Building a superpotential for a charge with two screening lengths in two dimensions, one function at a time

In the continuum in two dimensions, H = −½∇² + V(r) in atomic units, with V(r) = −(4e^(−r) + 10e^(−10r))/r. Bound the lowest level E with m = 0 by factorizing H. Errors are relative to the binding energy.

Bounds are rounded outwards (lower ones down, upper ones up). Errors come from the printed numbers, unless stated otherwise; those marked "under" are worst cases, rounded up.

For m = 0 and any φ(r), let A = d/dr − 1/(2r) + φ. On reduced radial functions H = ½A†A + L, where L = V + ½(φ′ + φ/r − φ²), so E ≥ inf L (Barta), as A†A ≥ 0. If the solution of Au = 0 has a finite norm and energy, it gives the upper bound ⟨L⟩. Maximizing inf L is a convex problem. Of 27 candidate terms, each step adds the one that does best and can be rounded and proved in interval arithmetic, with near ties going to the shorter formula. A few of the others, picked by rank, are compared with it, using unrounded and uncertified optima. The tables give each step's bounds, L at a few radii, and the time to round and prove the lower bound. Errors are measured from the middle of the node count's interval.

1. Alone, a constant leaves an error of 29%. Using 1/(0.1 + r) instead would make it 1.3 times as large, and using e^(−10r) instead would make it 1.5 times as large. With φ = 28, L = 14/r − 392 − 4e^(−r)/r − 10e^(−10r)/r ≥ −392, tightest at r = ∞. Here u = √r exp(−28r).
2. Adding 1/(0.1 + r) removes 94% of the error. That gain would be 98% as large with e^(−10r), under 1% with r/(0.01 + r²) and under 1% with 1/r. With φ = 24.86 + 0.34/(0.1 + r), L = 12.43/r − 309.0098 + 0.17/(r(0.1 + r)) − 8.4524/(0.1 + r) − 0.2278/(0.1 + r)² − 4e^(−r)/r − 10e^(−10r)/r ≥ −309.1, tightest at r ≈ 0.014 and ∞. Here u = √r (0.1 + r)^(−0.34) exp(−24.86r).
3. Adding e^(−20r) removes 95% of the error. That gain would be 99% as large with r e^(−10r), 85% with r e^(−100r²) and under 1% with 1/√r. With φ = 23.8 + 0.664/(0.1 + r) − 2.415e^(−20r), L = 11.9/r − 283.22 + 0.332/(r(0.1 + r)) − 15.8032/(0.1 + r) − 0.552448/(0.1 + r)² − 4e^(−r)/r − 10e^(−10r)/r − 1.2075e^(−20r)/r + 81.627e^(−20r) + 1.60356e^(−20r)/(0.1 + r) − 2.9161125e^(−40r) ≥ −303.64, tightest at r ≈ 0.010 and 0.061.
4. Adding e^(−50r) removes 99% of the error. That gain would be 92% as large with 1/(0.05 + r). With φ = 24.6235 + 0.47929/(0.1 + r) − 1.27564e^(−20r) − 0.14075e^(−50r), φ′ = −47.929/(1 + 10r)² + 25.5128e^(−20r) + 7.0375e^(−50r) and L ≥ −303.3759, tightest at r ≈ 0.017 and 0.055.

A validated node count gives −303.373539 < E < −303.373538.
step | lower | error | upper | error | L(0.002) | L(0.012) | L(0.031) | L(0.062) | L(0.1) | time
1 | −392 | 29% | −303.22 | 0.051% | −289 | −294 | −302 | −314 | −325 | 8 ms
2 | −309.1 | 1.9% | −303.359 | 0.0048% | −262.4 | −308.8 | −305.7 | −299.9 | −297.1 | 40 ms
3 | −303.64 | 0.088% | −303.37333 | 0.000069% | −300.04 | −303.61 | −303.41 | −303.63 | −302.98 | 80 ms
4 | −303.3759 | 0.00078% | −303.3735380 | under 4×10⁻⁷% | −303.3750 | −303.3757 | −303.3753 | −303.3755 | −303.3542 | 0.1 s

Refitting without one term multiplies the final unrounded error by 2200 (a constant), 3700 (1/(0.1 + r)), 730 (e^(−20r)) and 110 (e^(−50r)). At step 3 the dual optimum (uncertified), the lowest-energy distribution that these terms can't rule out, puts probabilities 0.453 and 0.547 at r ≈ 0.00987 and 0.0600. Its ⟨r⟩ ≈ 0.0373 and ⟨V⟩ ≈ −682 compare with the true 0.0366 and −682.